Sums of squares for a spin-½ chain with XXX and YYZ terms

Each site n ∈ ℤ has a spin ½, with Pauli matrices Xₙ, Yₙ, Zₙ, and

H = Σₙ [−XₙXₙ₊₁Xₙ₊₂ − 0.25 YₙYₙ₊₁Zₙ₊₂].

Bound the ground-state energy per site, e, by writing H as a constant plus squares.

Bounds are rounded outwards (lower ones down, upper ones up), but values after ≈ are rounded to the nearest. Gaps come from the printed numbers.

Term by term, e ≥ −1.25. Anticommuting terms do better, with a term shared among its translates where that helps: (−X₁X₂X₃ − 0.125Y₁Y₂Z₃ − 0.125Y₃Y₄Z₅)² = 1.03125, so e ≥ −√1.03125 ≥ −1.016.

A square A†A has a nonnegative mean, and a Pauli string's lies in [−1, 1]. Write ≃ for equality once summed over translates.
A = 8 − 8X₁X₂X₃ − Y₁Y₂Z₃ − Y₃Y₄Z₅ has A†A = 130 − 128X₁X₂X₃ − 16Y₁Y₂Z₃ − 16Y₃Y₄Z₅ ≃ 130 − 128X₁X₂X₃ − 32Y₁Y₂Z₃.
The summand of H is then ≃ (1/128) A†A − 65/64, so e ≥ −65/64 ≈ −1.0156. That does no better than the anticommuting sets.

Matrix-product states of bond dimension χ give e ≤ −1.0051 (χ = 2) and −1.01034 (χ = 4 to 32). The best product state found has −1.00000, which puts the correlation energy at about 0.01034. Gaps to −1.01034 below are fractions of that.

A semidefinite program finds the best squares built from all strings, of limited length, in a window of sites, with leftover terms of H bounded by their size:

most factors | most sites spanned | window | strings | e ≥ | gap | time
1 | 1 | 4 | 13 | −1.25 | 23× | 0.01 s
1 | 1 | 12 | 37 | −1.25 | 23× | 0.01 s
2 | 2 | 4 | 40 | −1.177 | 16× | 0.03 s
2 | 2 | 10 | 112 | −1.156 | 14× | 0.04 s
2 | 3 | 6 | 100 | −1.0198 | 91% | 0.04 s
3 | 3 | 4 | 112 | −1.031 | 200% | 0.03 s
3 | 3 | 6 | 208 | −1.0154 | 49% | 0.06 s
2 | 3 | 10 | 184 | −1.0198 | 91% | 0.07 s
3 | 3 | 8 | 304 | −1.01097 | 6.1% | 0.1 s
3 | 3 | 12 | 496 | −1.01082 | 4.6% | 0.3 s
3 | 4 | 6 | 397 | −1.0154 | 49% | 0.1 s
4 | 4 | 6 | 640 | −1.0154 | 49% | 0.2 s
4 | 4 | 8 | 1024 | −1.01088 | 5.2% | 2 s

So −1.01082 ≤ e ≤ −1.01034. The lower bound comes from the row (3, 3, 12), by a separate certificate that is not printed. The row (3, 3, 12) falls from −1.01082 to −1.01103 when the squares may not use the identity anywhere, −1.01103 without XₙXₙ₊₁Xₙ₊₂, −1.01103 without YₙYₙ₊₁Zₙ₊₂, −1.01096 without YₙZₙ₊₁Zₙ₊₂, −1.01093 without XₙXₙ₊₁, −1.01092 without ZₙYₙ₊₁Yₙ₊₂, −1.01089 without ZₙYₙ₊₁Zₙ₊₂ and −1.01085 without Xₙ. Other strings, which it uses no more than these, were not tested.

uncertified mean | best row's optimum | trial state
XₙXₙ₊₁Xₙ₊₂ | 0.989 | 0.990
YₙYₙ₊₁Zₙ₊₂ | 0.088 | 0.082